A lower bound worked in full for the trimethine cyanine cation (C₃H₇N₂⁺) with C1–C2 at 1.7 Å, (4e, 4o)

The model geometry is planar C2v, with these bond lengths in Å: C1–N1, C3–N2 1.31; C1–C2, C2–C3 1.38; N1–H1, N2–H6 1.01; N1–H2, N2–H7 1.01; C1–H3, C3–H5 1.08; C2–H4 1.08. Angles: C3–C2–C1 122°, N1–C1–C2 124°, H3–C1–C2 119°, H1–N1–C1 121°, H2–N1–C1 122°. Dihedrals: C3–C2–C1–N1 180°, H1–N1–C1–C2 0°. From there C1–C2 is set to 1.7 Å, the pieces moving rigidly. H is the Coulomb Hamiltonian of 4 electrons in the 4 natural orbitals of a ¹A′ CASSCF/6-31G solution, with 17 inner orbitals (15 a′, 2 a″) kept full.

Orbitals (Cs labels; main atomic weights):
1 (a′): σ(C1–C2); C1 2p 39%, C2 2p 35%
2 (a″): π(C1–N1); N1 2p 71%, C1 2p 28%
3 (a″): π*(C1–N1); C1 2p 62%, N1 2p 26%
4 (a′): σ*(C1–C2); C2 2p 37%, C1 2p 26%, C2 2s 17%

With E_pq = Σ_σ a†_pσ a_qσ, and leaving out the constant energy of the nuclei and inner orbitals, H = Σ h_pq E_pq + ½ Σ (pq|rs)(E_pq E_rs − δ_qr E_ps). The integrals below, rounded to whole millihartrees (mEh), define this finite model, whose lower bounds say nothing about the continuum. Those not related to them by permutation symmetry are zero.
h₁₁ = −2066, h₂₂ = −1895, h₃₃ = −1576, h₄₄ = −1403, h₁₄ = 189, h₂₃ = −23
(11|11) = 614, (22|22) = 540, (33|33) = 519, (44|44) = 640, (11|22) = 323, (11|33) = 402, (11|44) = 605, (22|33) = 490, (22|44) = 322, (33|44) = 407
(12|12) = 10, (13|13) = 22, (14|14) = 165, (23|23) = 146, (24|24) = 7, (34|34) = 22
(11|14) = −39, (11|23) = 77, (12|13) = 14, (12|24) = −7, (12|34) = −13, (13|24) = −11, (13|34) = −20, (14|22) = −77, (14|23) = −32, (14|33) = −103, (14|44) = −20, (22|23) = −101, (23|33) = −21, (23|44) = 79, (24|34) = 11

Enclose its lowest singlet energy E by a trial state and a certificate short enough to check.

Energy bounds are rounded outwards (lower ones down, upper ones up), and floors on eigenvalues and the certificate's constant are rounded down. Gaps come from the printed energies.

The determinant Φ with occupations |2200⟩ has E₀ = 2h₁₁ + 2h₂₂ + (11|11) + (22|22) + 4(11|22) − 2(12|12) = −5496. These orthogonal functions have its spin:
E₃₂²Φ/2, with coupling to Φ (23|23) = 146, lies −2h₂₂ + 2h₃₃ − (22|22) + (33|33) − 4(11|22) + 4(11|33) + 2(12|12) − 2(13|13) = 909 above it
E₄₁²Φ/2, with coupling to Φ (14|14) = 165, lies −2h₁₁ + 2h₄₄ − (11|11) + (44|44) − 4(11|22) + 4(22|44) + 2(12|12) − 2(24|24) = 1354 above it
E₃₂E₄₁Φ, with squared norm 4 and coupling to Φ −2(13|24) + 4(14|23) = −106
E₃₁²E₄₂²Φ/4, with coupling to Φ 0
On Φ and these, H − E₀ has the lower triangle [0; 146, 909; 165, 0, 1354; −106, −102, −102, 5542; 0, 165, 146, −106, 2281]. The coefficients 1, −0.16, −0.12, 0.01, 0.02 give E ≤ −5496 − 45.4334/1.0408 ≤ −5539.65. Full CI, which is numerically exact, gives E ≤ −5540.818, so the correlation energy E₀ − E is 44.818 mEh.

On 4 electrons, H is a sum over pairs of K = (h + h′)/3 + v, where h and h′ act on the pair's two electrons and v is their repulsion. A singlet has on average 3 singlet and 3 triplet pairs. Each costs at least K's lowest eigenvalue for its spin (the D condition). The normalized pair 11 has 2×(−2066)/3 + 614 = −763.3, and 12 has (−2066 − 1895)/3 + 323 ± 10. Here are K's blocks, as rounded lower triangles, each with a floor on its eigenvalues that was proved by exact elimination.
Singlet 11, 14, 22, 23, 33, 44: [−763.3; 33.9, −386.3; 10.0, −9.9, −723.3; 19.8, −24.0, −153.7, −521.0; 22.0, −28.3, 146.0, −40.5, −531.7; 165.0, 60.8, 7.0, 15.6, 22.0, −295.3] ≥ −849.2
Singlet 12, 13, 24, 34: [−987.3; 83.3, −790.0; −21.0, −45.0, −770.3; −43.0, −60.0, 82.3, −564.0] ≥ −1018.8
Triplet 12, 13, 24, 34: [−1007.3; 55.3, −834.0; 7.0, 19.0, −784.3; 21.0, 20.0, 60.3, −608.0] ≥ −1024.1
Triplet 14, 23: [−716.3; −2.0, −813.0] ≥ −813.1
So E ≥ −3×1018.8 − 3×1024.1 = −6128.7, a gap of 1312% of the correlation energy.

Holes give the Q condition. The full shell has the Fock elements F₁₁ = −2066 + 614 + 2×323 − 10 + 2×402 − 22 + 2×605 − 165 = 1011, F₂₂ = −1895 + 540 + 2×323 − 10 + 2×490 − 146 + 2×322 − 7 = 752, F₃₃ = −1576 + 519 + 2×402 − 22 + 2×490 − 146 + 2×407 − 22 = 1351, F₄₄ = −1403 + 640 + 2×605 − 165 + 2×322 − 7 + 2×407 − 22 = 1711, F₁₄ = −203 and F₂₃ = 142, and the energy tr(h + F) = −2115. Its 4 holes have −F for h and the same repulsion, and form 3 singlet and 3 triplet pairs.
Singlet 11, 14, 22, 23, 33, 44: [−60.0; 40.5, −137.3; 10.0, −9.9, 38.7; 19.8, −24.0, −209.8, −65.0; 22.0, −28.3, 146.0, −96.6, −381.7; 165.0, 67.4, 7.0, 15.6, 22.0, −500.7] ≥ −564.7
Singlet 12, 13, 24, 34: [−254.7; 43.7, −363.3; −16.3, −45.0, −492.0; −43.0, −55.3, 42.7, −591.7] ≥ −615.9
Triplet 12, 13, 24, 34: [−274.7; 15.7, −407.3; 2.3, 19.0, −506.0; 21.0, 15.3, 20.7, −635.7] ≥ −640.7
Triplet 14, 23: [−467.3; −2.0, −357.0] ≥ −467.4
So E ≥ −2115 − 3×615.9 − 3×640.7 = −5884.8, a gap of 768%.

Subtracting squares first does better. Let γ_pq = ⟨E_pq⟩ and Γ_pq,rs = Σ_στ ⟨a†_pσ a†_qτ a_sτ a_rσ⟩ = Γ_qp,sr = Γ_rs,pq in a real state, so that ⟨H⟩ = Σ h_pq γ_pq + ½ Σ (pr|qs) Γ_pq,rs. ‖B‖² is ⟨B†B⟩ summed over any spin components, P†_pq = a†_p↑a†_q↓ + a†_q↑a†_p↓ (one term if p = q), and σ_pq = a†_p σ a_q with Pauli's matrices.
s₁ = ‖P†₂₂ − 0.47P†₂₃ + 0.16P†₃₃‖² = 1.4674 − 1.2209γ₂₂ − 0.2465γ₃₃ + 1.0904γ₂₃ + 0.5Γ₂₂,₂₂ + 0.2209Γ₂₃,₂₃ + 0.2209Γ₂₃,₃₂ + 0.0128Γ₃₃,₃₃ − 0.94Γ₂₂,₂₃ + 0.16Γ₂₂,₃₃ − 0.1504Γ₂₃,₃₃
s₂ = ‖P†₁₁ + 0.79P†₁₄ + 0.11P†₄₄‖² = 2.2603 − 1.6241γ₁₁ − 0.6362γ₄₄ − 1.7538γ₁₄ + 0.5Γ₁₁,₁₁ + 0.6241Γ₁₄,₁₄ + 0.6241Γ₁₄,₄₁ + 0.00605Γ₄₄,₄₄ + 1.58Γ₁₁,₁₄ + 0.11Γ₁₁,₄₄ + 0.1738Γ₁₄,₄₄
s₃ = ‖P†₁₁ + 0.12P†₄₄ + 0.06P†₂₂ + 0.06P†₃₃‖² = 1.0216 − γ₁₁ − 0.0036γ₂₂ − 0.0036γ₃₃ − 0.0144γ₄₄ + 0.5Γ₁₁,₁₁ + 0.0018Γ₂₂,₂₂ + 0.0018Γ₃₃,₃₃ + 0.0072Γ₄₄,₄₄ + 0.06Γ₁₁,₂₂ + 0.06Γ₁₁,₃₃ + 0.12Γ₁₁,₄₄ + 0.0036Γ₂₂,₃₃ + 0.0072Γ₂₂,₄₄ + 0.0072Γ₃₃,₄₄
s₄ = ‖E₁₄ + 0.13E₄₁ − 0.13E₂₃ − 0.07E₃₂‖² = 0.0169γ₁₁ + 0.0049γ₂₂ + 0.0169γ₃₃ + γ₄₄ + 1.0169Γ₁₄,₄₁ + 0.0218Γ₂₃,₃₂ + 0.26Γ₁₁,₄₄ − 0.1738Γ₁₂,₄₃ − 0.2782Γ₁₃,₄₂ + 0.0182Γ₂₂,₃₃
s₅ = ‖E₁₂ − 0.61E₄₃ + 0.6E₁₃ + 0.07E₃₁‖² = 0.0049γ₁₁ + γ₂₂ + 0.7321γ₃₃ + 1.2γ₂₃ + Γ₁₂,₂₁ + 0.3649Γ₁₃,₃₁ + 0.3721Γ₃₄,₄₃ + 0.14Γ₁₁,₂₃ + 0.084Γ₁₁,₃₃ + 1.2Γ₁₂,₃₁ − 1.22Γ₁₃,₂₄ − 0.732Γ₁₃,₃₄ − 0.0854Γ₁₄,₃₃
s₆ = ‖σ₁₄ − 0.99σ₂₃ + 0.18σ₃₂ − 0.15σ₄₁‖² = 0.0675γ₁₁ + 0.0972γ₂₂ + 2.9403γ₃₃ + 3γ₄₄ − 2.045Γ₁₄,₁₄ − 1.0225Γ₁₄,₄₁ − 2.025Γ₂₃,₂₃ − 1.0125Γ₂₃,₃₂ + 0.9Γ₁₁,₄₄ − 1.314Γ₁₂,₃₄ − 0.657Γ₁₂,₄₃ + 4.068Γ₁₃,₂₄ + 2.034Γ₁₃,₄₂ + 1.0692Γ₂₂,₃₃
s₇ = ‖E₂₄ − 0.22E₂₁‖² = 0.0484γ₁₁ + γ₄₄ − 0.44γ₁₄ + 0.0484Γ₁₂,₂₁ + Γ₂₄,₄₂ − 0.44Γ₁₂,₂₄
s₈ = ‖σ₁₄ + σ₂₃ − 0.14σ₃₂ − 0.1σ₄₁‖² = 0.03γ₁₁ + 0.0588γ₂₂ + 3γ₃₃ + 3γ₄₄ − 2.02Γ₁₄,₁₄ − 1.01Γ₁₄,₄₁ − 2.0392Γ₂₃,₂₃ − 1.0196Γ₂₃,₃₂ + 0.6Γ₁₁,₄₄ + 0.96Γ₁₂,₃₄ + 0.48Γ₁₂,₄₃ − 4.056Γ₁₃,₂₄ − 2.028Γ₁₃,₄₂ + 0.84Γ₂₂,₃₃
s₉ = ‖E₁₃ + 0.53E₄₃ − 0.28E₁₂ + 0.05E₃₁‖² = 0.0025γ₁₁ + 0.0784γ₂₂ + 1.2809γ₃₃ − 0.56γ₂₃ + 0.0784Γ₁₂,₂₁ + 1.0025Γ₁₃,₃₁ + 0.2809Γ₃₄,₄₃ − 0.028Γ₁₁,₂₃ + 0.1Γ₁₁,₃₃ − 0.56Γ₁₂,₃₁ − 0.2968Γ₁₃,₂₄ + 1.06Γ₁₃,₃₄ + 0.053Γ₁₄,₃₃

In ⟨H⟩ − 350.6s₁ − 39.3s₂ − 149s₃ − 290s₄ − 30s₅ − 26.4s₆ − 30.1s₇ − 18s₈ − 19s₉, these coefficients change:
constant: −1.4674×350.6 − 2.2603×39.3 − 1.0216×149 ≥ −755.52
γ₁₁: −2066 + 1.6241×39.3 + 149 − 0.0169×290 − 0.0049×30 − 0.0675×26.4 − 0.0484×30.1 − 0.03×18 − 0.0025×19 ≈ −1862.05
γ₂₂: −1895 + 1.2209×350.6 + 0.0036×149 − 0.0049×290 − 30 − 0.0972×26.4 − 0.0588×18 − 0.0784×19 ≈ −1502.95
γ₃₃: −1576 + 0.2465×350.6 + 0.0036×149 − 0.0169×290 − 0.7321×30 − 2.9403×26.4 − 3×18 − 1.2809×19 ≈ −1671.87
γ₄₄: −1403 + 0.6362×39.3 + 0.0144×149 − 290 − 3×26.4 − 30.1 − 3×18 ≈ −1829.15
γ₁₄: 378 + 1.7538×39.3 + 0.44×30.1 ≈ 460.17
γ₂₃: −46 − 1.0904×350.6 − 1.2×30 + 0.56×19 ≈ −453.65
Γ₁₁,₁₁: 307 − 0.5×39.3 − 0.5×149 = 212.85
Γ₁₂,₂₁: 10 − 30 − 0.0484×30.1 − 0.0784×19 ≈ −22.95
Γ₁₃,₃₁: 22 − 0.3649×30 − 1.0025×19 ≈ −7.99
Γ₁₄,₁₄: 605 − 0.6241×39.3 + 2.045×26.4 + 2.02×18 ≈ 670.82
Γ₁₄,₄₁: 165 − 0.6241×39.3 − 1.0169×290 + 1.0225×26.4 + 1.01×18 ≈ −109.25
Γ₂₂,₂₂: 270 − 0.5×350.6 − 0.0018×149 ≈ 94.43
Γ₂₃,₂₃: 490 − 0.2209×350.6 + 2.025×26.4 + 2.0392×18 ≈ 502.72
Γ₂₃,₃₂: 146 − 0.2209×350.6 − 0.0218×290 + 1.0125×26.4 + 1.0196×18 ≈ 107.31
Γ₂₄,₄₂: 7 − 30.1 = −23.1
Γ₃₃,₃₃: 259.5 − 0.0128×350.6 − 0.0018×149 ≈ 254.74
Γ₃₄,₄₃: 22 − 0.3721×30 − 0.2809×19 ≈ 5.5
Γ₄₄,₄₄: 320 − 0.00605×39.3 − 0.0072×149 ≈ 318.69
Γ₁₁,₁₄: −78 − 1.58×39.3 ≈ −140.09
Γ₁₁,₂₂: 10 − 0.06×149 = 1.06
Γ₁₁,₂₃: 28 − 0.14×30 + 0.028×19 ≈ 24.33
Γ₁₁,₃₃: 22 − 0.06×149 − 0.084×30 − 0.1×19 = 8.64
Γ₁₁,₄₄: 165 − 0.11×39.3 − 0.12×149 − 0.26×290 − 0.9×26.4 − 0.6×18 ≈ 32.84
Γ₁₂,₂₄: −14 + 0.44×30.1 ≈ −0.76
Γ₁₂,₃₁: 28 − 1.2×30 + 0.56×19 = 2.64
Γ₁₂,₃₄: −22 + 1.314×26.4 − 0.96×18 ≈ −4.59
Γ₁₂,₄₃: −64 + 0.1738×290 + 0.657×26.4 − 0.48×18 ≈ −4.89
Γ₁₃,₂₄: −26 + 1.22×30 − 4.068×26.4 + 4.056×18 + 0.2968×19 ≈ −18.15
Γ₁₃,₃₄: −40 + 0.732×30 − 1.06×19 = −38.18
Γ₁₃,₄₂: −64 + 0.2782×290 − 2.034×26.4 + 2.028×18 ≈ −0.52
Γ₁₄,₃₃: −40 + 0.0854×30 − 0.053×19 ≈ −38.45
Γ₁₄,₄₄: −40 − 0.1738×39.3 ≈ −46.83
Γ₂₂,₂₃: −202 + 0.94×350.6 ≈ 127.56
Γ₂₂,₃₃: 146 − 0.16×350.6 − 0.0036×149 − 0.0182×290 − 1.0692×26.4 − 0.84×18 ≈ 40.74
Γ₂₂,₄₄: 7 − 0.0072×149 ≈ 5.93
Γ₂₃,₃₃: −42 + 0.1504×350.6 ≈ 10.73
Γ₃₃,₄₄: 22 − 0.0072×149 ≈ 20.93
Sharing each, unrounded, among its equal moments gives new integrals, and a new K.
Singlet 11, 14, 22, 23, 33, 44: [−815.66; 9.40, −668.83; 1.06, −9.90, −813.10; 17.21, −24.00, −16.73, −448.24; 8.64, −27.18, 40.74, −99.34, −605.09; 32.84, 75.35, 5.93, 15.56, 20.93, −582.06] ≥ −822.01
Singlet 12, 13, 24, 34: [−821.61; 2.71, −783.97; −0.68, −9.33, −811.80; −4.74, −45.40, 14.39, −754.51] ≥ −822.00
Triplet 12, 13, 24, 34: [−775.72; 0.07, −767.98; −0.07, −8.82, −765.60; 0.15, 7.22, −7.61, −765.51] ≥ −775.74
Triplet 14, 23: [−450.32; −2.00, −662.87] ≥ −662.89
So E ≥ −755.52 − 3×822.01 − 3×775.74 = −5548.77, a gap of 18%, and with the short trial state −5548.77 ≤ E ≤ −5539.65.

What each square buys, with the weights optimized afresh each time:
square | E ≥ with those up to it | E ≥ with all but it
s₁ | −5640.9 | −5759
s₂ | −5608.1 | −5573.7
s₃ | −5600.5 | −5604.1
s₄ | −5571.7 | −5582.1
s₅ | −5565.6 | −5567.6
s₆ | −5557.2 | −5564.2
s₇ | −5554.3 | −5554.3
s₈ | −5549.9 | −5554.3
s₉ | −5548.7 | −5549.9

A semidefinite program over all squares of aa, a†a† and a†a (DQG) certifies −5542.533 (a gap of 3.8%, in 0.03 s). Adding T1 and T2′, the sums of two squares of cubic operators whose three-electron terms cancel, gives −5540.822 (a gap of 0.0089%, in 0.09 s).